Cutting the Petersen graph into fragments: lower bounds in the extended Hubbard model

The 10 sites have one orbital each, and the 15 bonds are 1–2–3–4–5, 1–5, 1–6, 2–7, 3–8, 4–9, 5–10, 6–8, 6–9, 7–9, 7–10 and 8–10. The Hamiltonian is H = −t Σ hᵢⱼ + U Σ nᵢ↑nᵢ↓ + V Σ (nᵢ − 1)(nⱼ − 1), where hᵢⱼ = Σσ (c†ᵢσ cⱼσ + h.c.) hops along a bond. Here t = 1, U = 8 and V = 1.5 on the bonds, so energies are in units of t.

We bound E₀, the lowest energy of this finite lattice model with five electrons, using interacting pieces of at most six sites.

Bounds are rounded outwards (lower ones down, upper ones up, after a tiny safety margin that can shift even round values). Gaps and percentages come from the printed numbers.

From above, the best determinant found, with Sᶻ = 3/2, gives −3.121 and a Lanczos vector of spin 3/2 over 5400 determinants gives E₀ ≤ −3.807, with a hopping energy of −7.79. For a lower bound, put xᵢ = nᵢ − 1 and qᵢ = xᵢ²/2. Since Σxᵢ = −5, the on-site terms equal 8Σqᵢ − 20, and any multiple μ(Σxᵢ + 5) can be subtracted. If H is cut into pieces, E₀ is at least the sum of their lowest eigenvalues, each taken over all electron numbers N and spins S (Anderson's bound).

Start with the pentagons and hexagons. Each term is shared equally among those of the 22 pieces that contain it. Here μ = −6.6, which leaves a constant of 13. Like pieces share a row.

piece | how many | N, S | energy ≥
−0.125(h₁₂ + h₁₅ + h₂₃ + h₃₄ + h₄₅) + (2/3)(q₁ + q₂ + q₃ + q₄ + q₅) + 0.55(x₁ + x₂ + x₃ + x₄ + x₅) + 0.1875(x₁x₂ + x₁x₅ + x₂x₃ + x₃x₄ + x₄x₅) | 12 | 2, 0 | −0.850
−0.125(h₁₂ + h₁₆ + h₂₃ + h₃₄ + h₄₉ + h₆₉) + (2/3)(q₁ + q₂ + q₃ + q₄ + q₆ + q₉) + 0.55(x₁ + x₂ + x₃ + x₄ + x₆ + x₉) + 0.1875(x₁x₂ + x₁x₆ + x₂x₃ + x₃x₄ + x₄x₉ + x₆x₉) | 10 | 3, 1/2 | −1.028

So E₀ ≥ 13 − 12×0.850 − 10×1.028 = −7.480.

The next table tunes the shares, then adds a free-electron piece that spans the whole graph (its minimum is −Σ|one-electron levels|), and then lets overlapping pieces trade terms Sᵢ·Sⱼ, xᵢxⱼ and longer hops that cancel in the sum. Each entry has its own tuned μ.

pieces | how many | sites in each | equal | tuned | free piece | trades | gap/hopping energy | seconds
bonds | 15 | 2 | −15.01 | −15.01 | −9.01 | −9.01 | 67% | 0.2
stars (a site and its neighbours) | 10 | 4 | −16.26 | −8.85 | −6.62 | −6.38 | 33% | 0.3
connected triples | 30 | 3 | −12.45 | −9.92 | −7.84 | −7.79 | 51% | 0.2
pentagons and hexagons | 22 | 5–6 | −7.45 | −7.33 | −6.34 | −5.76 | 25% | 5.5
connected sets of four | 70 | 4 | −12.82 | −8.85 | −6.62 | −6.07 | 29% | 0.8
bonds with all their neighbours | 15 | 6 | −11.57 | −7.07 | −6.44 | −5.44 | 21% | 4.9

For the bonds with all their neighbours, the three steps remove 58%, 8% and 13% of the equal shares' gap.

Here is a whole certificate on the bonds with all their neighbours, with the shares from the column “trades” rounded. Here μ = −6.84, which leaves a constant of 14.2. Copies are images under the symmetries of H. A piece's slack is its mean in the symmetry-averaged trial state less its bound.

piece | copies | N, S | energy ≥ | slack
−0.13(h₁₂ + h₂₇ + h₃₄ + h₃₈) + 0.1(h₁₃ + h₂₄ + h₂₈ + h₃₇) − 0.06(h₁₄ + h₁₈ + h₄₇ + h₇₈) + 0.05(h₁₇ + h₄₈) − 0.36h₂₃ + 0.38(q₁ + q₄ + q₇ + q₈) + (143/75)(q₂ + q₃) + 0.42(x₁ + x₄ + x₇ + x₈) + 1.47(x₂ + x₃) + 0.35(x₁x₂ + x₂x₇ + x₃x₄ + x₃x₈) − 0.04(x₁x₃ + x₂x₄ + x₂x₈ + x₃x₇) − 0.07(x₁x₄ + x₁x₈ + x₄x₇ + x₇x₈) + 0.22(x₁x₇ + x₄x₈) + 0.1x₂x₃ + 0.02(S₁·S₂ + S₂·S₇ + S₃·S₄ + S₃·S₈) − 0.03(S₁·S₃ + S₂·S₄ + S₂·S₈ + S₃·S₇) + 0.01(S₁·S₄ + S₁·S₈ + S₄·S₇ + S₇·S₈) + 0.04(S₁·S₇ + S₄·S₈) − 0.08S₂·S₃ | 15 | 4, 0 | −1.237 | 0.089
−0.12(h₁₂ + h₁₅ + h₁₆ + h₂₃ + h₂₇ + h₃₄ + h₃₈ + h₄₅ + h₄₉ + h₅,₁₀ + h₆₈ + h₆₉ + h₇₉ + h₇,₁₀ + h₈,₁₀) − 0.13(h₁₃ + h₁₄ + h₁₇ + h₁₈ + h₁₉ + h₁,₁₀ + h₂₄ + h₂₅ + h₂₆ + h₂₈ + h₂₉ + h₂,₁₀ + h₃₅ + h₃₆ + h₃₇ + h₃₉ + h₃,₁₀ + h₄₆ + h₄₇ + h₄₈ + h₄,₁₀ + h₅₆ + h₅₇ + h₅₈ + h₅₉ + h₆₇ + h₆,₁₀ + h₇₈ + h₈₉ + h₉,₁₀) − 0.09(x₁ + x₂ + x₃ + x₄ + x₅ + x₆ + x₇ + x₈ + x₉ + x₁₀) | 1 | free | −1.561 | 0.775

So E₀ ≥ 14.2 − 15×1.237 − 1.561 = −5.916. The slacks of all copies add up to 2.110, which is this certificate's gap up to rounding, and 63% of that lies in the piece on {1, 2, 3, 4, 7, 8} and its images. The best entry in the table of all the cuts gives −5.44 ≤ E₀ ≤ −3.807.